Conditions for an energy difference from 2-RDM bounds: two C–C σ bonds and one C–O π bond of cyclobutanone with its C2–C5 bond stretched to 2.30 Å

Cyclobutanone (C₄H₆O, SMILES O=C1CCC1, with its heavy atoms numbered from the left), with its C2–C5 bond stretched from 1.51 to 2.30 Å. Bond lengths in Å: O–C2 1.17; C4–C5 1.53. We keep 6 electrons in 6 atom-centred combinations of RHF/6-31G orbitals, and freeze the other 32. They are 1 = sp(C4→C5), 2 = sp(C5→C4), 3 = sp(C2→C5), 4 = p(C5→C2), 5 = p(O), 6 = p(C2).

H = Σ h_pq E_pq + ½ Σ (pq|rs)(E_pq E_rs − δ_qr E_ps), where E_pq = a_p†a_q + b_p†b_q, and a and b annihilate up and down electrons. Our bounds are for this finite model, defined by these rounded integrals, with h_pq = h_qp, (pq|rs) = (qp|rs) = (rs|pq) and all others zero. Repulsion integrals under 2 were replaced by their mean field. All energies are in millihartree.
h11 = −1882, h22 = −2084, h33 = −2037, h44 = −1992, h55 = −1925, h66 = −1942, h12 = −460, h13 = −5, h14 = −57, h15 = −3, h16 = 11, h23 = −26, h24 = −128, h26 = 1, h34 = −88, h35 = 2, h36 = 12, h45 = −1, h46 = 6, h56 = −163
(11|11) = 788, (11|22) = 484, (11|33) = 237, (11|44) = 344, (11|55) = 152, (11|66) = 225, (22|22) = 790, (22|33) = 259, (22|44) = 556, (22|55) = 157, (22|66) = 226, (33|33) = 643, (33|44) = 305, (33|55) = 370, (33|66) = 556, (44|44) = 560, (44|55) = 208, (44|66) = 257, (55|55) = 827, (55|66) = 374, (66|66) = 640
(12|12) = 13, (14|14) = 3, (24|24) = 55, (34|34) = 10, (35|35) = 4, (36|36) = 47, (45|45) = 2, (56|56) = 5
(11|12) = 14, (11|13) = −6, (11|14) = −4, (11|16) = 3, (11|24) = 14, (11|34) = 4, (11|36) = −5, (11|46) = −2, (11|56) = −4, (22|12) = 18, (22|13) = −2, (22|14) = 7, (22|23) = −2, (22|24) = 14, (22|34) = −6, (22|36) = −4, (22|56) = −3, (33|12) = 4, (33|13) = 4, (33|14) = 7, (33|24) = 27, (33|34) = −3, (33|36) = −2, (33|56) = −9, (44|14) = 10, (44|24) = 26, (44|36) = −4, (44|56) = −4, (55|13) = 4, (55|23) = −2, (55|24) = 10, (55|34) = −38, (55|56) = −16, (66|12) = 3, (66|13) = 4, (66|14) = 5, (66|16) = 2, (66|24) = 21, (66|34) = −11, (66|36) = −2, (66|56) = −6
(12|24) = 3, (13|24) = 2, (14|24) = 3, (23|24) = −3, (24|34) = 4, (24|36) = −2, (35|36) = −3, (35|45) = −3, (36|46) = 2

Let Δ be the energy of the lowest doublet with 5 electrons less that of the lowest singlet with 6, which is an ionization energy within these orbitals. The difference of two lower bounds only estimates Δ. A rigorous window takes each lower bound against the other state's upper bound, so its width is the sum of the two gaps. Which conditions narrow it? The variational 2-RDM (two-electron reduced density matrix) lower bound, or bootstrap, is a semidefinite program. Its unknowns are the one- and two-body moments (expectation values), and it minimizes ⟨H⟩ under conditions that the true state meets. The moments that it finds, the minimizer, need not be those of any state. They can be taken real, and averaged over spin rotations. For an open shell, averaging over rotations makes the program smaller but the bound weaker. We start with the sum rules ⟨N⟩ = 6, ⟨E_pq N⟩ = 6⟨E_pq⟩ and ⟨S²⟩ = 0 for the singlet, or ⟨N⟩ = 5, ⟨E_pq N⟩ = 5⟨E_pq⟩ and ⟨S²⟩ = ¾ for the doublet, and with ⟨O†O⟩ ≥ 0 for every O that removes two electrons (the P condition), adds two (Q) or moves one (G). At each step we try further conditions, going on to larger ones, up to a limit, if none gains much. We shortlist them by their results, and from that list keep for both states the cheapest that narrows the window at least half as much as the best. Where a cost differs between the states we give the larger.

For orbital 1, say, α1 = a1†a1, β1 = b1†b1, α1′ = 1 − α1, n1 = E11, q1 = n1 − 1, S1 is its spin, and s1 projects on single occupation. Numbers are computed in floating point unless they are called proved. Proved bounds are rounded outwards. Unproved energies and gains can be off by 1 in their last digit, as we round them so that they add up. Working uses the printed numbers, an expectation value given without working uses the unrounded moments, and a 0 may be a small number rounded.

The upper bounds come from trial states. Their main configurations are given as the number of electrons in each orbital, with their weights rounded down.
With 6 electrons, the lowest singlet eigenvector is at −8386.514, with 111111 25.0%, 111120 14.9%, 201111 9.0%, 021111 8.6%, 110211 5.4%, 201120 5.4%.
With 5 electrons, the lowest doublet eigenvector is at −8000.724, with 111011 19.1%, 110111 17.9%, 021011 9.3%, 111020 8.3%, 020111 6.7%, 200111 6.0%.
They put Δ at 385.790.

Step 1. P, Q and G leave gaps of 4.642 and 5.593. So the difference of the two lower bounds has an error of −0.951, and the window on Δ has width 10.235.

We look at the singlet. We show a few of the moments, rounded, in units of 10⁻⁴. We mostly pick ones that differ a lot from the trial state's, or that a test below depends on.
moment | meaning | trial state | minimizer
S3·S5 | spin correlation of sp(C2→C5) and p(O) | −298 | −404
S3·S6 | spin correlation of sp(C2→C5) and p(C2) | 272 | 399
S4·S5 | spin correlation of p(C5→C2) and p(O) | 271 | 388
S4·S6 | spin correlation of p(C5→C2) and p(C2) | −296 | −405
S5·S6 | spin correlation of p(O) and p(C2) | −4406 | −4462
E42² | a pair from sp(C5→C4) to p(C5→C2) | −37 | −81
E63² | a pair from sp(C2→C5) to p(C2) | −80 | −154
Against the trial state, the minimizer changes the terms of H that move no electrons by −8.06. Among the others, it saves most on moving a pair from sp(C2→C5) to p(C2) (−0.35), then a pair from sp(C5→C4) to p(C5→C2) (−0.25), then an electron from sp(C4→C5) to p(C2) (−0.12).

To find the numbered tests, we scan thousands of simple inequalities at the minimizer, and pick a few that it breaks, favouring short ones with a large estimated gain.

Erdahl's T1 condition is ⟨O†O + OO†⟩ ≥ 0 for any sum O of products of three annihilators. The three-body terms cancel.
(1) This tests the amplitude for moving two electrons from sp(C2→C5) and p(O) to p(C5→C2) and p(C2) with the T1 operators u = b3a5a6, v = a3a5b6 and w = a4a6b6, writing (u,v) for ⟨u†v + vu†⟩.
(u,u) = ⟨β3α5α6 + β3′α5′α6′⟩ = ⟨¼ + ¼ q3q5 + ¼ q3q6 + ¼ q5q6 − ⅓ S3·S5 − ⅓ S3·S6 + ⅓ S5·S6⟩ = 2500 + ¼(169) + ¼(−184) + ¼(−4026) − ⅓(−404) − ⅓(399) + ⅓(−4462) ≈ 4.1
(v,v) = ⟨α3α5β6 + α3′α5′β6′⟩ = ⟨¼ + ¼ q3q5 + ¼ q3q6 + ¼ q5q6 + ⅓ S3·S5 − ⅓ S3·S6 − ⅓ S5·S6⟩ = 2500 + ¼(169) + ¼(−184) + ¼(−4026) + ⅓(−404) − ⅓(399) − ⅓(−4462) ≈ 2709
(w,w) = ⟨α4α6β6 + α4′α6′β6′⟩ = ⟨½ − ½ s6 + ½ q4q6⟩ = 5000 − ½(5965) + ½(170) = 2102.5
(u,v) = ⟨−a3†b6†b3a6⟩ = ⟨⅔ S3·S6⟩ = ⅔(399) = 266
(u,w) = ⟨a4†b6†b3a5⟩ = ⟨⅙ E43E65 + ⅓ E63E45⟩ = ⅙(8561) + ⅓(−3911) ≈ 123
(v,w) = ⟨a4†a6†a5a3⟩ = ⟨⅙ E43E65 − ⅙ E63E45⟩ = ⅙(8561) − ⅙(−3911) ≈ 2079
For O = 18u − 3v + 2w, (O,O) = 324(4.1) + 9(2709) + 4(2102.5) − 108(266) + 72(123) − 12(2079) ≈ −10701, which is impossible. The trial state gives 1812. Mixing in 10701/12513 ≈ 86% of the trial state would repair it, so alone it can close at most that much of the gap.

We look at the doublet.
moment | meaning | trial state | minimizer
s3 | sp(C2→C5) singly occupied | 5356 | 5480
q2q4 | excess electrons in sp(C5→C4) times excess electrons in p(C5→C2) | −731 | −789
S2·S4 | spin correlation of sp(C5→C4) and p(C5→C2) | 7 | 140
S3·S6 | spin correlation of sp(C2→C5) and p(C2) | 295 | 486
E42² | a pair from sp(C5→C4) to p(C5→C2) | −62 | −193
Against the trial state, the minimizer changes the terms of H that move no electrons by −10.71. Among the others, it saves most on moving a pair from sp(C5→C4) to p(C5→C2) (−0.72), then an electron from sp(C2→C5) to p(C5→C2) (−0.70), then an electron from sp(C5→C4) to sp(C2→C5) (−0.65).

(2) X = −q1 − q2 − q4, or 3 less the electrons in sp(C4→C5), sp(C5→C4) and p(C5→C2), takes integer values, so X² ≥ X.
⟨X⟩ = ⟨−q1 − q2 − q4⟩ = −(−965) − 510 − (−4918) = 5373
⟨X²⟩ = ⟨3 − s1 − s2 − s4 + 2 q1q2 + 2 q1q4 + 2 q2q4⟩ = 30000 − 5800 − 5757 − 4777 + 2(−3992) + 2(593) + 2(−789) = 5290
⟨½X(X − 1)⟩ = ½(5290) − ½(5373) = −41.5, which is impossible. The trial state gives 17.9.

(3) An odd number of electrons in sp(C4→C5) and sp(C5→C4) leaves a net spin. With Y = q1 + q2 + 2 q3 + 2 q4 + 1 and T = S1 + S2, Y + 2Tz is odd, so its square is at least 1, and averaging over rotations gives 3Y² + 4T² ≥ 3.
⟨Y²⟩ = ⟨11 + 2 q1 + 2 q2 + 4 q3 + 4 q4 − s1 − s2 − 4 s3 − 4 s4 + 2 q1q2 + 4 q1q3 + 4 q1q4 + 4 q2q3 + 4 q2q4 + 8 q3q4⟩ = 9294
⟨T²⟩ = ⟨¾ s1 + ¾ s2 + 2 S1·S2⟩ = 353
⟨3Y² + 4T² − 3⟩ = 3(9294) + 4(353) − 30000 = −706, which is impossible. The trial state gives 147. So alone it can close at most 706/853 ≈ 83% of the gap.

T2 is like T1, but for products of a creator followed by two annihilators. Braces limit O to some orbitals. Three sets in braces give the orbitals for each of O's three factors. We can ask that a few orbitals have a positive reduced density matrix, with only the electron numbers and spins that the other orbitals can complete. Its higher moments are new unknowns, shared with any other condition on those orbitals.
A condition's cost is its number of Lagrange multipliers: one for an equation or inequality, and r(r + 1)/2 for each spin block with r rows, which makes 2034 for P, Q and G. Its gain is the rise in the bound when we add it and solve again.
To search for good orbitals for a type of condition, we estimate the gains of many choices for one state, solve with up to three of the most promising, and list the best for that state. Other candidates may just take the orbitals of a numbered test. In all we solve with 14 conditions, and list 7.
condition | cost | singlet's gain | doublet's gain | error | width
(1) alone | 1 | 0.635 | 0.063 | −1.523 | 9.537
(3) alone | 1 | 0.000 | 0.114 | −0.837 | 10.121
T1 on {1,2,4} | 37 | 0.365 | 0.569 | −0.747 | 9.301
T2 on {1,2} | 39 | 0.000 | 0.000 | −0.951 | 10.235
T2 on {2,5,6}†{3}{5,6} | 99 | 0.444 | 0.267 | −1.128 | 9.524
density matrix of {3,5,6} | 105 | 0.952 | 2.005 | +0.102 | 7.278
density matrix of {1,2,4} | 105 | 0.622 | 1.183 | −0.390 | 8.430
We keep the density matrix of {3,5,6}, and the gaps become 3.690 and 3.588.

Step 2. The singlet has the larger gap.
moment | meaning | trial state | minimizer
S1·S2 | spin correlation of sp(C4→C5) and sp(C5→C4) | −4357 | −4405
S1·S3 | spin correlation of sp(C4→C5) and sp(C2→C5) | 151 | 234
S2·S4 | spin correlation of sp(C5→C4) and p(C5→C2) | 158 | 244
E43 | an electron from sp(C2→C5) to p(C5→C2) | 8898 | 8848
E43q5 | an electron from sp(C2→C5) to p(C5→C2), times excess electrons in p(O) | 2875 | 3165

The negative eigenvalues of the whole T1 matrix, over spin orbitals, add up to −1707 in those units, with most weight on products of the orbitals 346 (8%), 345 (7%), 446 (6%) and 335 (6%). Those of T2 add up to −9093, led by 4†35 (4%), 3†46 (4%), 4†34 (3%) and 3†34 (3%).

(4) This tests the amplitude for moving an electron from sp(C2→C5) to p(C5→C2) with the T1 operators u = a1a2b4, v = a1a2b3 and w = a1b2a4.
(u,u) = ⟨α1α2β4 + α1′α2′β4′⟩ = ⟨¼ + ¼ q1q2 + ¼ q1q4 + ¼ q2q4 + ⅓ S1·S2 − ⅓ S1·S4 − ⅓ S2·S4⟩ = 3
(v,v) = ⟨α1α2β3 + α1′α2′β3′⟩ = ⟨¼ + ¼ q1q2 + ¼ q1q3 + ¼ q2q3 + ⅓ S1·S2 − ⅓ S1·S3 − ⅓ S2·S3⟩ = 14
(w,w) = ⟨α1β2α4 + α1′β2′α4′⟩ = ⟨¼ + ¼ q1q2 + ¼ q1q4 + ¼ q2q4 − ⅓ S1·S2 + ⅓ S1·S4 − ⅓ S2·S4⟩ = 2774
(u,v) = ⟨−b4†b3 + b4†b3α1 + b4†b3α2⟩ = ⟨⅙ E43 + ⅓ E43q1 + ⅓ E43q2 + ⅙ E13E41 + ⅙ E23E42⟩ = −21
(u,w) = ⟨−a2†b4†b2a4⟩ = ⟨⅔ S2·S4⟩ = 163
(v,w) = ⟨−a4†b2†b3a2⟩ = ⟨−⅙ E43 − ⅙ E43q2 − ⅓ E23E42⟩ = −4
For O = 15u + 9v − w, (O,O) = 225(3) + 81(14) + 2774 + 270(−21) − 30(163) − 18(−4) = −5905, which is impossible. The trial state gives 2772. So alone it can close at most 5905/8677 ≈ 68% of the gap.

(5) This tests the amplitude for moving an electron from sp(C2→C5) to p(C5→C2) with the T2 operators u = b3†a5a6, v = b4†a5a6 and w = b6†a4a5.
(u,u) = ⟨β3′α5α6 + β3α5′α6′⟩ = ⟨¼ − ¼ q3q5 − ¼ q3q6 + ¼ q5q6 + ⅓ S3·S5 + ⅓ S3·S6 + ⅓ S5·S6⟩ = 5
(v,v) = ⟨β4′α5α6 + β4α5′α6′⟩ = ⟨¼ − ¼ q4q5 − ¼ q4q6 + ¼ q5q6 + ⅓ S4·S5 + ⅓ S4·S6 + ⅓ S5·S6⟩ = 3
(w,w) = ⟨α4α5β6′ + α4′α5′β6⟩ = ⟨¼ + ¼ q4q5 − ¼ q4q6 − ¼ q5q6 + ⅓ S4·S5 + ⅓ S4·S6 + ⅓ S5·S6⟩ = 1954
(u,v) = ⟨b4†b3 − b4†b3α5 − b4†b3α6⟩ = ⟨−⅙ E43 − ⅓ E43q5 − ⅓ E43q6 − ⅙ E53E45 − ⅙ E63E46⟩ = −25
(u,w) = ⟨a6†b6†b3a4⟩ = ⟨½ E63E64⟩ = −70
(v,w) = ⟨a6†b6†b4a4⟩ = ⟨½ E64²⟩ = −40
For O = 16u + 16v + w, (O,O) = 256(5) + 256(3) + 1954 + 512(−25) + 32(−70) + 32(−40) = −12318, which is impossible. The trial state gives 838.

We solve with 10 conditions, and list 5.
condition | cost | singlet's gain | doublet's gain | error | width
(4) alone | 1 | 0.197 | 0.000 | −0.095 | 7.081
T1 on {1,2,4} | 37 | 0.222 | 0.388 | +0.268 | 6.668
T2 on {1,2} | 39 | 0.000 | 0.000 | +0.102 | 7.278
T2 on {2,3,4}†{5,6}{5,6} | 84 | 0.789 | 0.011 | −0.676 | 6.478
T2 on {3,4,6}†{5}{4,6} | 99 | 0.242 | 0.009 | −0.131 | 7.027
We keep T1 on {1,2,4}, and the gaps become 3.468 and 3.200. The window is narrower, but the two errors cancel less well than before.

Step 3. The singlet has the larger gap.
moment | meaning | trial state | minimizer
S1·S3 | spin correlation of sp(C4→C5) and sp(C2→C5) | 151 | 195
S2·S4 | spin correlation of sp(C5→C4) and p(C5→C2) | 158 | 199
E43 | an electron from sp(C2→C5) to p(C5→C2) | 8898 | 8858
E43q1 | an electron from sp(C2→C5) to p(C5→C2), times excess electrons in sp(C4→C5) | 71 | 15
E43q5 | an electron from sp(C2→C5) to p(C5→C2), times excess electrons in p(O) | 2875 | 3156

(6) This tests the amplitude for moving an electron from sp(C2→C5) to p(C5→C2) with the T1 operators u = a3a5a6 and v = a4a5a6.
(u,u) = ⟨α3α5α6 + α3′α5′α6′⟩ = ⟨¼ + ¼ q3q5 + ¼ q3q6 + ¼ q5q6 + ⅓ S3·S5 + ⅓ S3·S6 + ⅓ S5·S6⟩ = 0
(v,v) = ⟨α4α5α6 + α4′α5′α6′⟩ = ⟨¼ + ¼ q4q5 + ¼ q4q6 + ¼ q5q6 + ⅓ S4·S5 + ⅓ S4·S6 + ⅓ S5·S6⟩ = 7
(u,v) = ⟨−a4†a3 + a4†a3α5 + a4†a3α6⟩ = ⟨−⅙ E43 + ⅙ E43q5 + ⅙ E43q6 − ⅙ E53E45 − ⅙ E63E46⟩ = 27
For O = u − v, (O,O) = 0 + 7 − 2(27) = −47, which is impossible. The trial state gives 0.4.

(7) This tests the amplitude for moving an electron from sp(C2→C5) to p(C5→C2) with the T2 operators u = b3†a1a2, v = b4†a1a2 and w = b4†a1a3.
(u,u) = ⟨α1α2β3′ + α1′α2′β3⟩ = ⟨¼ + ¼ q1q2 − ¼ q1q3 − ¼ q2q3 + ⅓ S1·S2 + ⅓ S1·S3 + ⅓ S2·S3⟩ = 6
(v,v) = ⟨α1α2β4′ + α1′α2′β4⟩ = ⟨¼ + ¼ q1q2 − ¼ q1q4 − ¼ q2q4 + ⅓ S1·S2 + ⅓ S1·S4 + ⅓ S2·S4⟩ = 12
(w,w) = ⟨α1α3β4′ + α1′α3′β4⟩ = ⟨¼ + ¼ q1q3 − ¼ q1q4 − ¼ q3q4 + ⅓ S1·S3 + ⅓ S1·S4 + ⅓ S3·S4⟩ = 1241
(u,v) = ⟨b4†b3 − b4†b3α1 − b4†b3α2⟩ = ⟨−⅙ E43 − ⅓ E43q1 − ⅓ E43q2 − ⅙ E13E41 − ⅙ E23E42⟩ = 28
(u,w) = ⟨−a2†b4†b3a3⟩ = ⟨−½ E23E43⟩ = −16
(v,w) = ⟨a3†a2α1 − a3†a2β4⟩ = ⟨−⅙ E32 + ⅙ E32q1 − ⅓ E32q4 − ⅙ E12E31 − ⅙ E42E34⟩ = 100
For O = 10u − 10v + w, (O,O) = 100(6) + 100(12) + 1241 − 200(28) + 20(−16) − 20(100) = −4879, which is impossible. The trial state gives 302.

T2′ extends T2 by letting each of its two squares add its own single annihilators, on any of the same orbitals, to O.
We solve with 20 conditions, and list 10.
condition | cost | singlet's gain | doublet's gain | error | width
(7) alone | 1 | 0.180 | 0.000 | +0.088 | 6.488
(6) alone | 1 | 0.223 | 0.000 | +0.045 | 6.445
(6) with any coefficients | 3 | 0.285 | 0.000 | −0.017 | 6.383
T1 on {1,2,3} | 37 | 0.083 | 0.004 | +0.189 | 6.581
T2 on {1,2} | 39 | 0.000 | 0.000 | +0.268 | 6.668
T2 on {3,4}†{1}{2,3} | 46 | 0.201 | 0.006 | +0.073 | 6.461
T2 on {2,3,4}†{5,6}{5,6} | 84 | 0.839 | 0.019 | −0.552 | 5.810
T1 on {3,5,6}{4,5,6}{4,5,6} | 163 | 1.151 | 0.087 | −0.796 | 5.430
T1 on {3,4,5,6} | 220 | 1.178 | 0.115 | −0.795 | 5.375
T2′ on {3,4}†{3,5,6}{3,5,6} | 372 | 0.887 | 0.023 | −0.596 | 5.758
We keep T2 on {2,3,4}†{5,6}{5,6}, and the gaps become 2.629 and 3.181. The window is narrower, but the two errors cancel less well than before.

Step 4. The doublet has the larger gap.
moment | meaning | trial state | minimizer
S1·S4 | spin correlation of sp(C4→C5) and p(C5→C2) | −114 | −198
S2·S4 | spin correlation of sp(C5→C4) and p(C5→C2) | 7 | 94
S3·S4 | spin correlation of sp(C2→C5) and p(C5→C2) | −135 | −210
E32 | an electron from sp(C5→C4) to sp(C2→C5) | 399 | 528
E43 | an electron from sp(C2→C5) to p(C5→C2) | 5066 | 5108

Doublet or quartet limits O to that spin.
We solve with 28 conditions, and list 10. From a long list like this one we also drop some at random, but never the best of all for that state.
condition | cost | singlet's gain | doublet's gain | error | width
T2 on {1,2} | 39 | 0.000 | 0.000 | −0.552 | 5.810
T2 on {1,2,3,4}†{5}{5,6} | 88 | 0.085 | 0.053 | −0.584 | 5.672
density matrix of {1,2,3} | 105 | 0.479 | 0.290 | −0.741 | 5.041
density matrices of {1,2,3}, {1,2,4} and {2,3,4} | 315 | 0.579 | 0.545 | −0.586 | 4.686
T2 on {1,2,4} | 423 | 0.131 | 0.061 | −0.622 | 5.618
quartet T2 on {1,2,4}†{1,3,4,6}{2,3,4,6} | 465 | 0.772 | 0.670 | −0.654 | 4.368
density matrix of {1,2,3,4} | 860 | 0.899 | 1.365 | −0.086 | 3.546
T1 on {1,2,3,4,6} | 875 | 1.158 | 0.933 | −0.777 | 3.719
quartet T2 on {1,2,3,4,5,6}†{1,3,4,6}{2,3,4,6} | 1830 | 1.537 | 1.115 | −0.974 | 3.158
all of T1 | 2695 | 1.990 | 1.540 | −1.002 | 2.280
We keep the density matrix of {1,2,3,4}, and the gaps become 1.730 and 1.816.

Step 5. The doublet has the larger gap.
moment | meaning | trial state | minimizer
S3·S5 | spin correlation of sp(C2→C5) and p(O) | −333 | −412
S3·S6 | spin correlation of sp(C2→C5) and p(C2) | 295 | 356
E43 | an electron from sp(C2→C5) to p(C5→C2) | 5066 | 5083
E62q5 | an electron from sp(C5→C4) to p(C2), times excess electrons in p(O) | −66 | −182
E53E63 | electrons from sp(C2→C5) to p(O) and from sp(C2→C5) to p(C2) | −85 | −179

(8) This tests the amplitude for moving an electron from sp(C5→C4) to p(C2) with the T1 operators u = a5b5a6, v = a2a5b5 and w = a3b3a5.
(u,u) = ⟨α5β5α6 + α5′β5′α6′⟩ = ⟨½ − ½ s5 + ½ q5q6⟩ = 5000 − ½(6687) + ½(−3302) = 5.5
(v,v) = ⟨α2α5β5 + α2′α5′β5′⟩ = ⟨½ − ½ s5 + ½ q2q5⟩ = 5000 − ½(6687) + ½(82) = 1697.5
(w,w) = ⟨α3β3α5 + α3′β3′α5′⟩ = ⟨½ − ½ s3 + ½ q3q5⟩ = 5000 − ½(5359) + ½(−638) = 2001.5
(u,v) = ⟨−a6†a2 + a6†a2α5 + a6†a2β5⟩ = ⟨½ E62q5⟩ = ½(−182) = −91
(u,w) = ⟨−a6†b5†b3a3⟩ = ⟨−½ E53E63⟩ = −½(−179) = 89.5
(v,w) = ⟨−a2†b5†b3a3⟩ = ⟨−½ E23E53⟩ = −½(19) = −9.5
For O = 20u + v − w, (O,O) = 400(5.5) + 1697.5 + 2001.5 + 40(−91) − 40(89.5) − 2(−9.5) = −1302, which is impossible. The trial state gives 1465.

We solve with 21 conditions, and list 10.
condition | cost | singlet's gain | doublet's gain | error | width
density matrix of {2,5,6} | 105 | 0.042 | 0.286 | +0.158 | 3.218
T1 on {2,3,5,6} | 220 | 0.125 | 0.235 | +0.024 | 3.186
T2 on {1,2,5} | 423 | 0.000 | 0.000 | −0.086 | 3.546
density matrix of {2,3,5,6} | 860 | 0.280 | 0.517 | +0.151 | 2.749
density matrix of {2,3,4,5} | 860 | 0.997 | 0.474 | −0.609 | 2.075
T1 on {2,3,4,5,6} | 875 | 0.965 | 0.472 | −0.579 | 2.109
density matrices of {2,3,4,5} and {2,3,4,6} | 1720 | 1.103 | 0.496 | −0.693 | 1.947
all of T1 | 2695 | 1.185 | 0.836 | −0.435 | 1.525
T2 on {1,2,5,6}†{2,5,6}{3,4,6} | 2874 | 0.690 | 0.271 | −0.505 | 2.585
T2′ on {2,3,4,5} | 2928 | 0.218 | 0.171 | −0.133 | 3.157
We keep the density matrix of {2,3,4,5}, and the gaps become 0.733 and 1.342. The window is narrower, but the two errors cancel less well than before.

Step 6. The doublet has the larger gap.
moment | meaning | trial state | minimizer
S3·S5 | spin correlation of sp(C2→C5) and p(O) | −333 | −399
S3·S6 | spin correlation of sp(C2→C5) and p(C2) | 295 | 346
E43 | an electron from sp(C2→C5) to p(C5→C2) | 5066 | 5071
E61 | an electron from sp(C4→C5) to p(C2) | −160 | −353
E53E45 | electrons from sp(C2→C5) to p(O) and from p(O) to p(C5→C2) | −2573 | −2478

(9) This tests the amplitude for moving an electron from sp(C2→C5) to p(C5→C2) with the T1 operators u = a3a5a6, v = a4a5a6 and w = a2a3a5.
(u,u) = ⟨α3α5α6 + α3′α5′α6′⟩ = ⟨¼ + ¼ q3q5 + ¼ q3q6 + ¼ q5q6 + ⅓ S3·S5 + ⅓ S3·S6 + ⅓ S5·S6⟩ = 2
(v,v) = ⟨α4α5α6 + α4′α5′α6′⟩ = ⟨¼ + ¼ q4q5 + ¼ q4q6 + ¼ q5q6 + ⅓ S4·S5 + ⅓ S4·S6 + ⅓ S5·S6⟩ = 21
(w,w) = ⟨α2α3α5 + α2′α3′α5′⟩ = ⟨¼ + ¼ q2q3 + ¼ q2q5 + ¼ q3q5 + ⅓ S2·S3 + ⅓ S2·S5 + ⅓ S3·S5⟩ = 2219
(u,v) = ⟨−a4†a3 + a4†a3α5 + a4†a3α6⟩ = ⟨−⅙ E43 + ⅙ E43q5 + ⅙ E43q6 − ⅙ E53E45 − ⅙ E63E46⟩ = −9
(u,w) = ⟨−a6†a2 + a6†a2α3 + a6†a2α5⟩ = ⟨−⅙ E62 + ⅙ E62q3 + ⅙ E62q5 − ⅙ E32E63 − ⅙ E52E65⟩ = −70
(v,w) = ⟨−a4†a6†a3a2⟩ = ⟨−⅙ E42E63 + ⅙ E62E43⟩ = −41
For O = 20u + 9v + w, (O,O) = 400(2) + 81(21) + 2219 + 360(−9) + 40(−70) + 18(−41) = −2058, which is impossible. The trial state gives 1311.

We solve with 11 conditions, and list 6.
condition | cost | singlet's gain | doublet's gain | error | width
(9) with any coefficients | 6 | 0.104 | 0.038 | −0.675 | 1.933
T1 on {5}{2,6}{3,4} | 46 | 0.184 | 0.101 | −0.692 | 1.790
density matrices of {1,2,5}, {1,2,6}, {1,5,6} and {2,5,6} | 420 | 0.150 | 0.249 | −0.510 | 1.676
density matrix of {2,3,5,6} | 860 | 0.305 | 0.626 | −0.288 | 1.144
T2 on {3,5,6}†{1,2,5}{2,3,4} | 1626 | 0.083 | 0.103 | −0.589 | 1.889
T2 on {3,4,5,6} | 2380 | 0.087 | 0.106 | −0.590 | 1.882
We keep the density matrix of {2,3,5,6}, and the gaps become 0.428 and 0.716.

For comparison, P, Q and G would leave 0.754 and 2.020 with all of T1 at a cost of 2695, or 0.094 and 0.147 with all of T2′ at a cost of 30201.

For the member of the multiplet with Sz = S, which S₊ annihilates, instead of the average over rotations, P, Q and G alone would cost 5772 and leave an energy gap of 1.681 for the doublet.

For the conditions that we kept, the Lagrange multipliers write H as a constant plus terms with nonnegative expectation values (a sum-of-squares certificate, too long to print). Rounding them and the trial states, checking in exact arithmetic and rounding the result outwards proves −8386.943 ≤ E(singlet) ≤ −8386.513 and −8001.441 ≤ E(doublet) ≤ −8000.723.
So 385.072 ≤ Δ ≤ 386.220.